Moments of a positive wave function for a quadratic-plus-sextic potential in five dimensions

(a) A particle in five dimensions has H = −∇² + V with V = r⁶ − 10r² (ħ²/2m = 1). E₀ is its lowest energy with angular momentum ℓ = 3. Enclose E₀ by the method of Handy and Bessis, with no trial state.
(b) As in (a), with V = 4r⁶ − 10r².

Bounds are rounded outwards (lower ones down, upper ones up). Gaps and percentages come from the rounded numbers as printed.

(a) Writing ψ = r³Yf(r), with Y a spherical harmonic, makes f a radial function in 11 dimensions, with ∇²f = f″ + 10f′/r and weight r¹⁰.

The lowest eigenfunction f is positive, so μₙ = (r²ⁿ e^(−r⁴/4), f) are moments of a positive measure; set μ₀ = 1. Moving H onto the test function gives Eμₙ = (H(r²ⁿ e^(−r⁴/4)), f), which fixes each next moment.

Eμ₀ = 3μ₁ gives μ₁ = E/3. Now μ₁ ≥ 0, that is E ≥ 0.

Eμ₁ = 7μ₂ − 22μ₀ gives μ₂ = (E² + 66)/21. By Cauchy–Schwarz, μ₀μ₂ − μ₁² ≥ 0, that is 99 − 2E² ≥ 0. Its real zeros are near −7.04 and 7.0356. It is negative for E ≥ 7.04, so E₀ < 7.04.

Eμ₂ = 11μ₃ − 52μ₁ gives μ₃ = (E³ + 430E)/231. By Cauchy–Schwarz, μ₁μ₃ − μ₂² ≥ 0, that is −2E⁴ + 779E² − 23958 ≥ 0. Its real zeros are near −18.9, −5.80, 5.8021 and 18.9. It is negative on [0, 5.8], so E₀ > 5.8.

So 5.80 ≤ E₀ ≤ 7.04, a gap of 6.6% of the height above the bottom of the well (18.7). Numerically (uncertified) E₀ ≈ 6.495. On the same scale the lower bounds 0.00 and 5.80 miss it by 35% and 3.7%, and the upper by 2.9%.

(b) The lowest eigenfunction f is positive, so μₙ = (r²ⁿ e^(−r⁴/2), f) are moments of a positive measure; set μ₀ = 1. Moving H onto the test function gives Eμₙ = (H(r²ⁿ e^(−r⁴/2)), f), which fixes each next moment.

Eμ₀ = 16μ₁ gives μ₁ = E/16. Now μ₁ ≥ 0, that is E ≥ 0.

Eμ₁ = 24μ₂ − 22μ₀ gives μ₂ = (E² + 352)/384. By Cauchy–Schwarz, μ₀μ₂ − μ₁² ≥ 0, that is 704 − E² ≥ 0. Its real zeros are near −26.5 and 26.533. It is negative for E ≥ 26.6, so E₀ < 26.6.

Eμ₂ = 32μ₃ − 52μ₁ gives μ₃ = (E³ + 1600E)/12288. By Cauchy–Schwarz, μ₁μ₃ − μ₂² ≥ 0, that is −E⁴ + 1984E² − 495616 ≥ 0. Its real zeros are near −41.1, −17.1, 17.120 and 41.1. It is negative on [0, 17.1], so E₀ > 17.1.

So 17.1 ≤ E₀ ≤ 26.6, a gap of 33% of the height above the bottom of the well (29.2). Numerically (uncertified) E₀ ≈ 23.10. On the same scale the lower bounds 0.0 and 17.1 miss it by 79% and 21%, and the upper by 12%.